Entropy of the five-colouring problem on a two-dimensional net with coordination 5 and 6

The infinite net has sites A, B, C and D in each cell (x,y). The bonds are A–A(0,1), A–B(1,0), A–C, A–C(0,−1), B–B(0,1), B–C, B–C(−1,0), B–D, C–D, C–D(0,−1), D–D(0,1) and their translates, where a bare letter means cell 0. Each site has one of the colours a, b, c, d, e, and δᵢⱼ is 1 for equal colours and 0 otherwise. The Boltzmann weight has a factor (1 − δᵢⱼ) for each bond. Z sums these weights on a box of N sites with free boundaries. Bound p = lim (ln Z)/N, the entropy per site.

Bounds are rounded outwards (lower ones down, upper ones up). Gaps and percentages come from the printed numbers.

Label sublattices by y mod 2, and give the states a, b, c, d, e independent probabilities (0, 0, 1/2, 1/2, 0) on A₀, B₁ and D₀; (0, 1/2, 0, 0, 1/2) on A₁, B₀ and D₁; (1, 0, 0, 0, 0) on C, which breaks no exclusion. No state has an entropy above p, so p ≥ 0.5198.

Order the sites by y, then x, then letter, and write the weight as a product of one factor W per site, which depends on that site and on a few earlier ones, its shield. Summing over the last site turns its W into a number R(shield), and so on backwards, so each site multiplies Z by between min R and max R. Moving a positive factor from some sites in one W to their translates in another leaves p unchanged, and can make R more even. Each site is numbered 0, and its shield 1, 2, … is the first k of its list, but always includes those before the semicolon, with which it interacts.
A: C(0,−1), A(0,−1); D(0,−1), B(1,−1), D(1,−1), A(−1,0), C(−1,0), B(0,−1), A(1,−1)
B: C(−1,0), A(−1,0), B(0,−1); D(0,−1), A, D(−1,0), B(1,−1), D(1,−1), B(−1,0)
C: B, A, D(0,−1); B(1,−1), D(1,−1), A(1,−1), C(1,−1), B(2,−1), D(−1,0)
D: C, B, D(0,−1); A, D(−1,0), A(−1,0), C(−1,0), B(1,−1), D(1,−1)
Shield states are listed up to permuting the colours. States that break an exclusion within the shield cannot occur, and are left out.

With nothing moved, only the sites that interact with site 0 matter.
A: With the exclusion already obeyed on 1–2, W = (1 − δ₀₁)(1 − δ₀₂), and R = 3 always.
B: With the exclusion already obeyed on 1–2, W = (1 − δ₀₁)(1 − δ₀₂)(1 − δ₀₃), so R(aba) = R(abb) = 3, R(abc) = 2.
C: W = (1 − δ₀₁)(1 − δ₀₂)(1 − δ₀₃), so R(aaa) = 4, R(aab) = R(aba) = R(abb) = 3, R(abc) = 2.
D: With the exclusion already obeyed on 1–2 and 1–3, W = (1 − δ₀₁)(1 − δ₀₂)(1 − δ₀₃), so R(abb) = 3, R(abc) = 2.
Hence 3 × 2 × 2 × 2 ≤ e^(4p) ≤ 3 × 3 × 4 × 3, and 0.794 ≤ p ≤ 1.171.

At k = 3, move factors from 2,3 of C to 0,3 of A.
A: With the exclusion already obeyed on 1–2 and 1–3, W = (1 − δ₀₁)(1 − δ₀₂) · (4/3)^δ₀₃, so R(abb) = 3, R(abc) = 4/3 + 2 = 10/3.
B: With the exclusion already obeyed on 1–2, W = (1 − δ₀₁)(1 − δ₀₂)(1 − δ₀₃), so R(aba) = R(abb) = 3, R(abc) = 2.
C: W = (1 − δ₀₁)(1 − δ₀₂)(1 − δ₀₃) · (3/4)^δ₂₃, so R(aaa) = R(aab) = R(aba) = 4×3/4 = 3, R(abb) = 3×3/4 = 9/4, R(abc) = 2.
D: With the exclusion already obeyed on 1–2 and 1–3, W = (1 − δ₀₁)(1 − δ₀₂)(1 − δ₀₃), so R(abb) = 3, R(abc) = 2.
Hence 3 × 2 × 2 × 2 ≤ e^(4p) ≤ 10/3 × 3 × 3 × 3, and 0.794 ≤ p ≤ 1.125.

At k = 4, move factors from 2,3 of A to 4,0 of D; 2,3 of B to 0,4 of A; 1,3 of B to 0,4 of C; 2,3 of C to 0,3 of A and 2,3 of D to 0,4 of B.
A: With the exclusion already obeyed on 1–2, 1–3, 1–4 and 2–4, W = (1 − δ₀₁)(1 − δ₀₂) · (9/8)^δ₂₃ · (3/2)^δ₀₄ · (4/3)^δ₀₃, so R(abbc) = 27/16 + 2×9/8 = 63/16, R(abcc) = 2 + 2 = 4, R(abcd) = 4/3 + 3/2 + 1 = 23/6.
B: With the exclusion already obeyed on 1–2 and 3–4, W = (1 − δ₀₁)(1 − δ₀₂)(1 − δ₀₃) · (2/3)^(−δ₀₄ + δ₁₃ + δ₂₃), so R(abac) = R(abbc) = 1 + 2×2/3 = 7/3, R(abcd) = 3/2 + 1 = 5/2, and otherwise R = 2.
C: W = (1 − δ₀₁)(1 − δ₀₂)(1 − δ₀₃) · (3/2)^δ₀₄ · (3/4)^δ₂₃, so R(aaab) = 27/8, R(aabc) = R(abac) = 3/2 + 2 = 7/2, R(abba) = R(abbb) = 9/4, R(abbc) = 21/8, R(abca) = R(abcb) = R(abcc) = 2, R(abcd) = 5/2, and otherwise R = 3.
D: With the exclusion already obeyed on 1–2, 1–3 and 1–4, W = (1 − δ₀₁)(1 − δ₀₂)(1 − δ₀₃) · (8/9)^δ₀₄ · (2/3)^δ₂₃, so R(abbb) = R(abcb) = R(abcc) = 3×2/3 = 2, R(abbc) = 16/27 + 2×2/3 = 52/27, R(abcd) = 8/9 + 1 = 17/9.
Hence 23/6 × 2 × 2 × 17/9 ≤ e^(4p) ≤ 4 × 5/2 × 7/2 × 2, and 0.841 ≤ p ≤ 1.063.

Next, arbitrary moved factors are optimized for each side separately, the lower one by a local search. The upper bound is then the Markov entropy decomposition, which replaces the entropy per site by that of a site given its shield. Gaps are relative to Δ ≈ 0.953, the midpoint of the best bounds.
k | shield states | p ≥ | p ≤ | gap/Δ | time
2 | 11 | 0.794 | 1.171 | 40% | 0.04 s
3 | 12 | 0.794 | 1.125 | 35% | 0.04 s
4 | 30 | 0.854 | 1.023 | 18% | 0.06 s
5 | 94 | 0.906 | 0.991 | 8.9% | 0.08 s
6 | 348 | 0.907 | 0.989 | 8.6% | 0.1 s
7 | 975 | 0.922 | 0.978 | 5.9% | 0.3 s
8 | 3,377 | 0.938 | 0.967 | 3.0% | 2 s
9 | 12,983 | 0.942 | 0.964 | 2.3% | 20 s

The Bethe approximation, 0.9958, lies 3.3% of Δ above the best upper bound. At k = 6, the upper bound is 1.171 with nothing moved, no better with one-site factors, 1.002 with pairs, 0.991 with triples and 0.989 with four-site factors, as with all factors.